Elementary eigenfunctions of BHe⁶⁺ at E = −1/2

An electron in ℝ³ has H = −½Δ − 5/r_A − 2/r_B in atomic units, with A and B fixed R apart. In ξ = (r_A+r_B)/R and η = (r_B−r_A)/R, some eigenfunctions are an exponential times a polynomial. At which distances does that happen for axial angular momentum 1 and energy −1/2? Which levels are these, and what bounds follow at other R?

Bounds are rounded outwards (lower ones down, upper ones up). Slacks come from the printed bounds.

Put p = (1/2)R and ψ = (x+iy)f(ξ)g(η), with AB along z. Then 2r_Ar_B(H + 1/2) acts on fg as X + Y, where
X = −(ξ²−1)∂² − 4ξ∂ + p²(ξ²−1) − 14pξ and Y = −(1−η²)∂² + 4η∂ + p²(1−η²) − 6pη,
the last coefficients being R times the charges' sum 7 and difference 3. A solution needs Xf = αf and Yg = −αg. With s = ξ − 1, X acts as follows on the powers of s that multiply e^(−ps):
1 → −10p − 10ps,
s → −4 + (−6p − 4)s − 8ps²,
s² → −12s + (−2p − 10)s² − 6ps³,
s³ → −24s² + (2p − 18)s³ − 4ps⁴,
s⁴ → −40s³ + (6p − 28)s⁴ − 2ps⁵,
s⁵ → −60s⁴ + (10p − 40)s⁵.
So it keeps polynomials of degree 5. In w = −η − 1, −Y has the same form, and keeps those of degree 1:
1 → −2p − 2pw,
w → −4 + (2p − 4)w.

The leading minors of α minus the first tridiagonal matrix begin
α + 10p,
α² + 16pα + 4α + 60p²,
α³ + 18pα² + 14α² + 92p²α + 72pα + 40α + 120p³ − 360p²,
α⁴ + 16pα³ + 32α³ + 56p²α² + 224pα² + 292α² − 64p³α − 1152p²α + 640pα + 720α − 240p⁴ − 5760p³ − 6480p².
The leading minors of α minus the second tridiagonal matrix are
α + 2p,
α² + 4α − 4p².
Eliminating α, the two determinants share a root, for p ≠ 0, exactly when 144p⁶ − 4153p⁴ + 27198p² − 8505 = 0. That has 3 positive roots. The zeros of f on ξ > 1 and of g on |η| < 1 then say which level it is, by Sturm's theorem, and it is named after its united-atom limit.

p ≈ 0.5736, R₀ in [1.1472, 1.1473], α ≈ −4.31: f ≈ (ξ+0.48)(ξ−2.66)(ξ−5.28)(ξ−9.03)(ξ−14.62)e^(−pξ) has 4 nodes and g ≈ (η−0.27)e^(pη) has one node, so this is 7dπ.
p ≈ 3.063, R₀ in [6.1267, 6.1268], α ≈ 4.44: f ≈ (ξ+0.81)(ξ−1.16)(ξ−1.55)(ξ−2.18)(ξ−3.17)e^(−pξ) has 4 nodes and g ≈ (η+1.38)e^(pη) has no node, so this is 6pπ.
p ≈ 4.373, R₀ in [8.7468, 8.7469], α ≈ −10.97: f ≈ (ξ+0.90)(ξ+0.63)(ξ−1.15)(ξ−1.52)(ξ−2.17)e^(−pξ) has 3 nodes and g ≈ (η−0.80)e^(pη) has one node, so this is 6dπ.

By the virial theorem the product RE falls along a level as R grows. So (−1/2)R₀/R is a lower bound at every R < R₀, and an upper bound at every R > R₀. Here it is beside enclosures from long Laguerre and Legendre series with proved tails, the slack being its distance from their nearer end:
level | R | bound | enclosure | slack/(−E)
7dπ | 1.1 | E ≥ −0.5215 | [−0.5006, −0.5005] | 4.2%
7dπ | 1.2 | E ≤ −0.4780 | [−0.4993, −0.4992] | 4.2%
6pπ | 6 | E ≥ −0.5106 | [−0.5016, −0.5015] | 1.8%
6pπ | 6.5 | E ≤ −0.4712 | [−0.4955, −0.4954] | 4.9%
6dπ | 8 | E ≥ −0.5467 | [−0.5092, −0.5091] | 7.4%
6dπ | 9 | E ≤ −0.4859 | [−0.4972, −0.4971] | 2.3%